Temple's bound for an excited level of H₆⁵⁺ as a centred pentagon

Nucleus 1 (charge 1) is at (0,0,0); nuclei 2–6 (charge 1) are at height z = 0, 2.5 from the z axis, at azimuths 0°, 72°, …, 288°. They are held fixed. An electron in ℝ³, at distances r₁, …, r₆ from them, has H = −½Δ − 1/r₁ − … − 1/r₆ in atomic units. We enclose the lowest level E that transforms like z under D₅h, about the centroid, from a trial function's mean ⟨H⟩ and variance σ².

Bounds are rounded outwards (lower ones down, upper ones up), and gaps come from the printed numbers. Each basis's ⟨H⟩ and Eckart's numerator are rounded up, and ρ and Eckart's denominator down.

The point group D₅h makes the sites within {2–6} equivalent. The distances, which the sums use unrounded, are
site | to 1 | to 2 | to 3 | to 4 | to 5 | to 6 | others' charge/distance, summed
1 | 0 | 2.5 | 2.5 | 2.5 | 2.5 | 2.5 | 2.00
2 | 2.5 | 0 | 2.94 | 4.76 | 4.76 | 2.94 | 1.50

All trial functions below have E's symmetry. If ρ is at most the next level of that symmetry, then ⟨(H−E)(H−ρ)⟩ ≥ 0, so E ≥ ⟨H⟩ − σ²/(ρ − ⟨H⟩) once ⟨H⟩ < ρ. Birman–Schwinger with N Sturmian shells on each of the 6 sites and a bounded tail certifies these floors under the first three such levels:
N | lowest | second | third | time
2 | −2.42 | −2.30 | −2.01 | 10 ms
4 | −1.67 | −1.16 | −1.04 | 10 ms
6 | −1.64 | −1.05 | −0.926 | 10 ms
8 | −1.64 | −1.04 | −0.914 | 20 ms
12 | −1.64 | −1.04 | −0.912 | 70 ms
20 | −1.634 | −1.035 | −0.9108 | 1.3 s
So take ρ = −1.04.

Now give each site Gaussians with exponents 0.012×2.5ʲ, j = 0–16 for p, 0–7 for d and 2–5 for f, and keep their combinations of that symmetry; the interval integrals take 4.5 s. Temple uses the Ritz vector, and Lehmann's bound is Temple's maximized over the basis, which grows in j or in angular momentum, whichever gives the smaller σ². The split is the percentage of σ² within 0.1 of a site, from 0.1 to 1, and beyond 1 (uncertified).
basis | size | ⟨H⟩ | σ² ≤ | split | Temple | Lehmann | its gap/(−E)
p, j≤4 | 10 | −1.6280 | 0.0185 | 1/48/51 | −1.660 | −1.650 | 1.3%
p, j≤6 | 14 | −1.6290 | 0.0105 | 1/20/79 | −1.647 | −1.642 | 0.80%
pd, j≤6 | 21 | −1.63296 | 0.00246 | 5/34/61 | −1.6372 | −1.6361 | 0.19%
pdf, j≤6 | 33 | −1.63336 | 0.00102 | 12/80/8 | −1.6351 | −1.6350 | 0.10%
pdf, j≤8 | 38 | −1.633385 | 0.000134 | 33/23/44 | −1.63362 | −1.63360 | 0.013%
pdf, j≤11 | 44 | −1.6333859 | 7.47×10⁻⁵ | 4/18/78 | −1.633512 | −1.633484 | 0.0060%
pdf, j≤16 | 54 | −1.6333859 | 7.49×10⁻⁵ | 3/19/78 | −1.633513 | −1.633482 | 0.0059%
In the last row Temple's bound is 7.49×10⁻⁵/0.593 ≈ 0.00013 under ⟨H⟩, and beats the Sturmian floor −1.634.

Raising the top exponent from 2.9 to 18 divides σ² by 7.6 and lifts Temple's bound by 0.0015, while the unrounded ⟨H⟩ moves by 2×10⁻⁵. In the row p, j≤4, Lehmann's vector cuts Temple's error, measured from −1.6333859, 1.6-fold although only 77% of it is the wanted state; 22% is the last row's second Ritz state, at −1.03.

Leaving out some of the 54 functions moves the two unrounded bounds as follows:
left out | ⟨H⟩ rises by | Lehmann falls by
j>8 | 1.6×10⁻⁷ | 0.00011
exponents up to 0.03 | 1.5×10⁻⁶ | 4.5×10⁻⁶
d | 0.00029 | 0.0015
f | 0.00041 | 0.0015
those on {1} | 0.014 | 0.0037
those on {2–6} | 0.0036 | 0.012

The second level's floor from N = 2, −2.30, is under E itself and can't serve as ρ. With ρ = −1.16 from N = 4, Temple's last gap would be 0.00016 in place of 0.00013. Lehmann's method with two levels under ρ = −0.911 gives E ≥ −1.633449. Its floor for the second level of this symmetry is no better than the Sturmian one, which, with the second Ritz value, puts that level in [−1.03500, −1.03452], which is [0.59838, 0.59893] above E. By Eckart's inequality, at most (⟨H⟩ − E)/(ρ − E) ≤ 6.4×10⁻⁵/0.593 ≤ 0.00011 of the last Ritz vector's squared norm lies outside the true state. Altogether −1.633449 ≤ E ≤ −1.6333859.